Interstitial ordering on the fcc lattice, with a hard core, V₃, V₄ and V₆

The infinite fcc lattice consists of the integer points (x, y, z) with x + y + z even, with metric R² = x² + y² + z². Each site has an occupation n = 0 or 1, and H = Σ V nᵢnⱼ, counting each pair once, with couplings labelled by symmetry class. No two particles may form a pair of class 1 or 2. The particles model guest atoms in the octahedral holes of an fcc host, ignoring any lower symmetry of the host.

class | R² | example | pairs per site
1 | 2 | (0,0,0) to (1,1,0) | 6
2 | 4 | (0,0,0) to (2,0,0) | 3
3 | 6 | (0,0,0) to (2,1,1) | 12
4 | 8 | (0,0,0) to (2,2,0) | 6
6 | 12 | (0,0,0) to (2,2,2) | 4

Bound the least energy per site E₀ at each filling θ from 0 to close packing, for (V₃, V₄, V₆) = (8, 5, 1), (5, −2, 1), (4, 3, −2), (20, 13, −3) and (5, 5, −2).

With spatial averages θ = ⟨n⟩ and P = ⟨nᵢnⱼ⟩, the energy per site is E = 12V₃P₃ + 6V₄P₄ + 4V₆P₆. An inequality that holds in every state of a small cluster can be averaged over all the cluster's symmetry images. That makes it a linear constraint on these moments in any configuration, periodic or not. Below, a, b, c, … are the values on a cluster's sites, in order, and brackets give the classes of their pairs. Coexisting domains of two structures attain the chord between their points (θ, E). Kanamori's method proves a chord to be E₀ by writing E minus the chord as a sum of nonnegative terms.

For (8, 5, 1), E = 96P₃ + 30P₄ + 4P₆. A search of periodic cells suggests these structures, with moments (θ, P₃, P₄, P₆):
I: the empty lattice; (0, 0, 0, 0); E = 0
II: particles only at (0,0,0), with periods (3,−1,0), (1,0,3), (0,3,−1) (14-site cell); (1/14, 0, 0, 0); E = 0
III: particles only where 4x − y + 3z ≡ 0 mod 13 (13-site cell); (1/13, 0, 0, 1/52); E = 1/13
IV: particles only where 3x − 2y − z ≡ 0 mod 7 (7-site cell); (1/7, 1/28, 0, 1/28); E = 25/7
V: particles only where 3x + 5y − z ≡ 0 mod 12 (6-site cell); (1/6, 1/18, 1/36, 0); E = 37/6

Chord I–II is exact, as E = 96P₃ + 30P₄ + 4P₆ ≥ 0.
On the 14-site cluster a (0,0,0), b (2,0,0), c (1,1,0), d (0,2,0), e (2,2,0), f (1,0,1), g (0,1,1), k (2,1,1), l (1,2,1), m (0,0,2), o (2,0,2), p (1,1,2), r (0,2,2), s (2,2,2) [51 pairs excluded; ak, al, ap, bg, bl, bp, cm, co, cr, cs, df, dk, dp, ef, eg, ep, fr, fs, go, gs, km, kr, lm, lo in class 3; ae, ao, ar, bd, bm, bs, dm, ds, eo, er, ms, or in 4; as, br, do, em in 6], the integer N = a+b+c+d+e+f+g+k+l+m+o+p+r+s has ⟨N⟩ = 14θ and ⟨N²⟩ = 14θ + 48P₃ + 24P₄ + 8P₆, so (N−1)(N−2) ≥ 0 gives L₁ = 1 − 14θ + 24P₃ + 12P₄ + 4P₆ ≥ 0.
Chord II–III is exact, as E − (14θ − 1) = L₁ + 72P₃ + 18P₄ ≥ 0.
On the 13-site cluster a (1,0,−1), b (0,1,−1), c (2,1,−1), d (1,2,−1), e (0,0,0), f (2,0,0), g (1,1,0), k (0,2,0), l (2,2,0), m (1,0,1), o (0,1,1), p (2,1,1), r (1,2,1) [48 pairs excluded; ak, al, ao, ap, bf, bl, bm, br, ce, ck, cm, cr, de, df, do, dp, ep, er, fo, fr, km, kp, lm, lo in 3; ar, bp, co, dm, el, fk in 4], N = a+b+c+d+e+f+g+k+l+m+o+p+r has ⟨N⟩ = 13θ and ⟨N²⟩ = 13θ + 48P₃ + 12P₄, so (N−1)(N−2) ≥ 0 gives L₂ = 1 − 13θ + 24P₃ + 6P₄ ≥ 0.
Chord III–IV is exact, as E − (53θ − 4) = L₁ + 3L₂ ≥ 0.
On a (0,0,0), b (2,0,0), c (1,1,0), d (0,2,0), e (2,2,0), f (1,0,1), g (0,1,1), k (2,1,1), l (1,2,1) [ab, ac, ad, af, ag, bc, be, bf, bk, cd, ce, cf, cg, ck, cl, de, dg, dl, ek, el, fg, fk, fl, gk, gl, kl excluded; ak, al, bg, bl, df, dk, ef, eg in 3; ae, bd in 4], N = a+b+c+d+e+f+g+k+l has ⟨N⟩ = 9θ and ⟨N²⟩ = 9θ + 16P₃ + 4P₄, so (N−1)(N−2) ≥ 0 gives L₃ = 1 − 9θ + 8P₃ + 2P₄ ≥ 0.
On the sites of L₁, N = a+b+c+d+e+f+g+k+l+m+o+p+r+s has ⟨N⟩ = 14θ and ⟨N²⟩ = 14θ + 48P₃ + 24P₄ + 8P₆, so (N−2)(N−3) ≥ 0 gives L₄ = 3 − 28θ + 24P₃ + 12P₄ + 4P₆ ≥ 0.
Chord IV–V is exact, as E − (109θ − 12) = 9L₃ + L₄ ≥ 0.
On the regular octahedron a (1,0,−1), b (1,−1,0), c (0,0,0), d (2,0,0), e (1,1,0), f (1,0,1) [all pairs excluded], only one particle fits, so L₅ = 1 − 6θ ≥ 0.
Also 1/6 − θ = (1/6)L₅, so V is close-packed.

So at chemical potential μ the ground state has θ = 1/14 for 0 < μ < 14, θ = 1/13 for 14 < μ < 53 and θ = 1/7 for 53 < μ < 109. A linear program at fixed θ also bounds E₀, starting from the range that the one-site moment leaves each term alone (Fréchet's inequalities). The table gives its bound at the θ of II, III, IV and V as larger clusters are admitted, and the worst gap there, relative to |E| = 37/6 of V.

θ | 1/14 | 1/13 | 1/7 | 1/6 | gap
each term alone (Fréchet) | 0 | 0 | 0 | 0 | 100%
plus L on ≤ 6 sites | 0 | 0 | 0 | 0 | 100%
plus L on ≤ 9 sites | 0 | 0 | 24/7 | 6 | 2.7%
plus L on ≤ 13 sites | 0 | 0 | 24/7 | 6 | 2.7%
plus L on ≤ 14 sites | 0 | 1/13 | 25/7 | 37/6 | 0

For (5, −2, 1), E = 60P₃ − 12P₄ + 4P₆. The candidates are:
I: θ = 0, E = 0
VI: particles only at (0,0,0), with periods (2,2,0), (2,0,2), (0,2,2) (8-site cell); (1/8, 0, 1/8, 0); E = −3/2
V: θ = 1/6, E = 3

On (0,0,0), (2,2,0) [in class 4], L₆ = ⟨b(1−a)⟩ = θ − P₄ ≥ 0.
Chord I–VI is exact, as E + 12θ = 12L₆ + 60P₃ + 4P₆ ≥ 0.
On a (1,0,−1), b (1,−1,0), c (0,0,0), d (2,0,0), e (1,1,0), f (0,−1,1), g (1,0,1), k (0,1,1) [ab, ac, ad, ae, ag, bc, bd, be, bf, bg, cd, ce, cf, cg, ck, de, dg, eg, ek, fg, fk, gk excluded; af, ak, bk, df, dk, ef in 3], N = a+b+c+d+e+f+g+k has ⟨N⟩ = 8θ and ⟨N²⟩ = 8θ + 12P₃, so (N−1)(N−2) ≥ 0 gives L₇ = 1 − 8θ + 6P₃ ≥ 0.
On a (1,−1,0), b (0,0,0), c (2,0,0), d (1,1,0), e (0,2,0), f (2,2,0), g (1,0,1), k (0,1,1), l (2,1,1), m (1,2,1), o (0,0,2), p (2,0,2), r (1,1,2), add these lines, whose means follow the arrows:
  3a − (b + c + d + g + k + l + m) → −4θ
  bl + bm + ck + cm + kp + lo − (ao + ap + er + fr) − 3(ak + al) → −4P₃
  bf + ce − (eo + fp) − 4ar → −4P₄
  −(ep + fo) → −2P₆
  ae + af − 2am → 0, in a further class 5, with R² = 10
Over 70 allowed states the least sum is −1, so L₈ = 1 − 4θ − 4P₃ − 4P₄ − 2P₆ ≥ 0.
Chord VI–V is exact, as E − (108θ − 15) = 12L₇ + 3L₈ + 10P₆ ≥ 0.
So θ = 1/8 for −12 < μ < 108. At θ = 1/6 the linear program's bound, with Fréchet's inequalities always kept, drops from 3 to 4/3 without L₈. No other single L matters there.

For (4, 3, −2), E = 48P₃ + 18P₄ − 8P₆. The candidates are:
I: θ = 0, E = 0
VII: particles only at (0,0,0), with periods (2,2,2), (2,−2,2), (−2,2,2) (16-site cell); (1/16, 0, 0, 1/16); E = −1/2
VIII: particles only where 7x + 6y − z ≡ 0, 4 mod 24 (24-site cell); (1/12, 1/144, 0, 1/16); E = −1/6
IX: particles only at (0,0,0), (2,1,1), (1,1,4), with periods (2,2,−2), (3,0,3), (0,3,3) (27-site cell); (1/9, 1/54, 0, 1/18); E = 4/9
IV: θ = 1/7, E = 10/7
V: θ = 1/6, E = 19/6

On a (0,0,0), b (1,1,0), c (1,0,1), d (0,1,1), e (2,2,2) [ab, ac, ad, bc, bd, cd excluded; be, ce, de in 3; ae in 6], N = a+b+c+d−e has ⟨N⟩ = 3θ and ⟨N²⟩ = 5θ − 6P₃ − 2P₆, so N(N−1) ≥ 0 gives L₉ = θ − 3P₃ − P₆ ≥ 0.
Chord I–VII is exact, as E + 8θ = 8L₉ + 72P₃ + 18P₄ ≥ 0.
On a (1,0,−1), b (0,1,−1), c (2,1,−1), d (1,2,−1), e (1,−1,0), f (0,0,0), g (2,0,0), k (−1,1,0), l (1,1,0), m (0,2,0), o (2,2,0), p (0,−1,1), r (2,−1,1), s (−1,0,1), t (1,0,1), u (0,1,1), v (2,1,1), w (1,2,1), β (0,0,2), γ (2,0,2), ζ (1,1,2), add:
  −(a + e + f + g + k + l + t + u + v + w + ζ) → −11θ
  2(bo + cm) + ak + am + ao + au + av + bw + cw + dg + dv + es + eu + ev + eβ + eγ + fv + fw + fζ + gu + gw + gζ + kp + kt + kw + kβ + pγ + pζ + rβ + rζ + sζ → 33P₃
  aw + bv + cu + ek + eζ + fo + fγ + gm + gβ + kζ + pv + ru → 12P₄
  −(br + cp + ds + mγ + oβ) → −5P₆
  aζ + ew + gk + kv − (bβ + cγ + mp + or) → 0, in class 5
  kr + kγ − (bγ + mr) → 0, in a further class 7, with R² = 14
Over 555 allowed states the least sum is −1, so L₁₀ = 1 − 11θ + 33P₃ + 12P₄ − 5P₆ ≥ 0.
Chord VII–VIII is exact, as E − (16θ − 3/2) = (1/2)L₉ + (3/2)L₁₀ ≥ 0.
Chord VIII–IX is not proved: E − (22θ − 21/10) = (6/5)L₂ + (7/2)L₉ + (9/10)L₁₀ ≥ 0 falls 1/10 short.
Chord IX–IV is exact, as E − (31θ − 3) = 3L₂ + 8L₉ ≥ 0.
Chord IV–V is exact, as E − (73θ − 9) = 9L₃ + 8L₉ ≥ 0.
So θ = 1/16 for −8 < μ < 16 and θ = 1/7 for 31 < μ < 73. This leaves out the structures next to an unproved chord. At θ = 1/6 the linear program's bound drops from 19/6 to 8/3 without L₉. No other single L matters there.

For (20, 13, −3), E = 240P₃ + 78P₄ − 12P₆. The candidates are:
I: θ = 0, E = 0
VII: θ = 1/16, E = −3/4
III: θ = 1/13, E = −3/13
X: particles only where 5x + 4y − z ≡ 0, 7 mod 20 (20-site cell); (1/10, 1/80, 0, 1/20); E = 12/5
IX: θ = 1/9, E = 34/9
IV: θ = 1/7, E = 57/7
V: θ = 1/6, E = 31/2

Chord I–VII is exact, as E + 12θ = 12L₉ + 276P₃ + 78P₄ ≥ 0.
On a (1,0,−1), b (0,1,−1), c (2,1,−1), d (1,2,−1), e (1,−1,0), f (0,0,0), g (2,0,0), k (−1,1,0), l (1,1,0), m (3,1,0), o (0,2,0), p (2,2,0), r (0,−1,1), s (2,−1,1), t (1,0,1), u (0,1,1), v (2,1,1), w (1,2,1), β (0,0,2), γ (2,0,2), ζ (1,1,2), add:
  −(k + m) − 2(a + d + e + f + g + l + t + u + v + w + ζ) → −24θ
  4(bp + co) + 2(ao + ap + au + av + bg + bw + cf + cw + df + dg + du + dv + eu + ev + eβ + eγ + fv + fw + fζ + gu + gw + gζ + kr + kt + kβ + ms + mt + mγ + ov + pu + rγ + rζ + sβ + sζ) + ak + am + dk + dm + kw + mw → 82P₃
  2(aw + bv + cu + dt + ek + em + eζ + fp + go + kζ + mζ) − 2(br + cs + oβ + pγ) → 14P₄
  −2(bs + cr + oγ + pβ) → −8P₆
  2(aζ + de + dζ + ew) + fm + gk + kv + mu − (bm + ck + kp + mo) − 2(bβ + cγ + or + ps) → 0, in class 5
  2(ks + kγ + mr + mβ) − 2(bγ + cβ + os + pr) → 0, in class 7
Over 625 allowed states the least sum is −2, so L₁₁ = 1 − 12θ + 41P₃ + 7P₄ − 4P₆ ≥ 0.
Chord VII–III is exact, as E − (36θ − 3) = 3L₁₁ + 117P₃ + 57P₄ ≥ 0.
Chord III–X is not proved: E − (114θ − 183/20) = (34/5)L₂ + (1/4)L₉ + (47/20)L₁₀ + 9P₄ ≥ 0 falls 3/20 short, at moments (1/10, 1/80, 0, 1/16) for which no structure was found.
Chord X–IX is not proved: E − (124θ − 203/20) = (44/5)L₂ + (21/4)L₉ + (27/20)L₁₀ + 9P₄ ≥ 0 falls 3/20 short, at moments (1/10, 1/80, 0, 1/16) for which no structure was found.
Chord IX–IV is exact, as E − ((275/2)θ − 23/2) = (23/2)L₂ + 12L₉ + 9P₄ ≥ 0.
Chord IV–V is exact, as E − (309θ − 36) = 33L₃ + L₄ + 16L₉ ≥ 0.
So θ = 1/16 for −12 < μ < 36 and θ = 1/7 for 275/2 < μ < 309. This leaves out the structures next to an unproved chord. At θ = 1/6 the linear program's bound drops from 31/2 to 29/2 without L₉. No other single L matters there.

For (5, 5, −2), E = 60P₃ + 30P₄ − 8P₆. The candidates are:
I: θ = 0, E = 0
VII: θ = 1/16, E = −1/2
VIII: θ = 1/12, E = −1/12
X: θ = 1/10, E = 7/20
IX: θ = 1/9, E = 2/3
IV: θ = 1/7, E = 13/7
V: θ = 1/6, E = 25/6

Chord I–VII is exact, as E + 8θ = 8L₉ + 84P₃ + 30P₄ ≥ 0.
On a cluster of 25 sites, optimized weights (not listed), checked on all 1,276 allowed states, give L₁₂ = 3 − 36θ + 108P₃ + 22P₄ − 12P₆ ≥ 0.
Chord VII–VIII is exact, as E − (20θ − 7/4) = L₉ + (7/12)L₁₂ + (103/6)P₄ ≥ 0.
Chord VIII–X is not proved: E − (26θ − 47/20) = (6/5)L₂ + (17/5)L₉ + (23/60)L₁₂ + (431/30)P₄ ≥ 0 falls 1/10 short, at moments (1/10, 1/80, 0, 1/16) for which no structure was found.
Chord X–IX is not proved: E − ((57/2)θ − 13/5) = (17/10)L₂ + (22/5)L₉ + (3/10)L₁₂ + (66/5)P₄ ≥ 0 falls 1/10 short, at moments (1/10, 1/80, 0, 1/16) for which no structure was found.
Chord IX–IV is exact, as E − ((75/2)θ − 7/2) = (7/2)L₂ + 8L₉ + 9P₄ ≥ 0.
Chord IV–V is exact, as E − (97θ − 12) = 9L₃ + L₄ + 12L₉ ≥ 0.
So θ = 1/16 for −8 < μ < 20 and θ = 1/7 for 75/2 < μ < 97. This leaves out the structures next to an unproved chord. At θ = 1/6 the linear program's bound drops from 25/6 to 41/12 without L₉. No other single L matters there.

The searches whose results were kept took 5 s.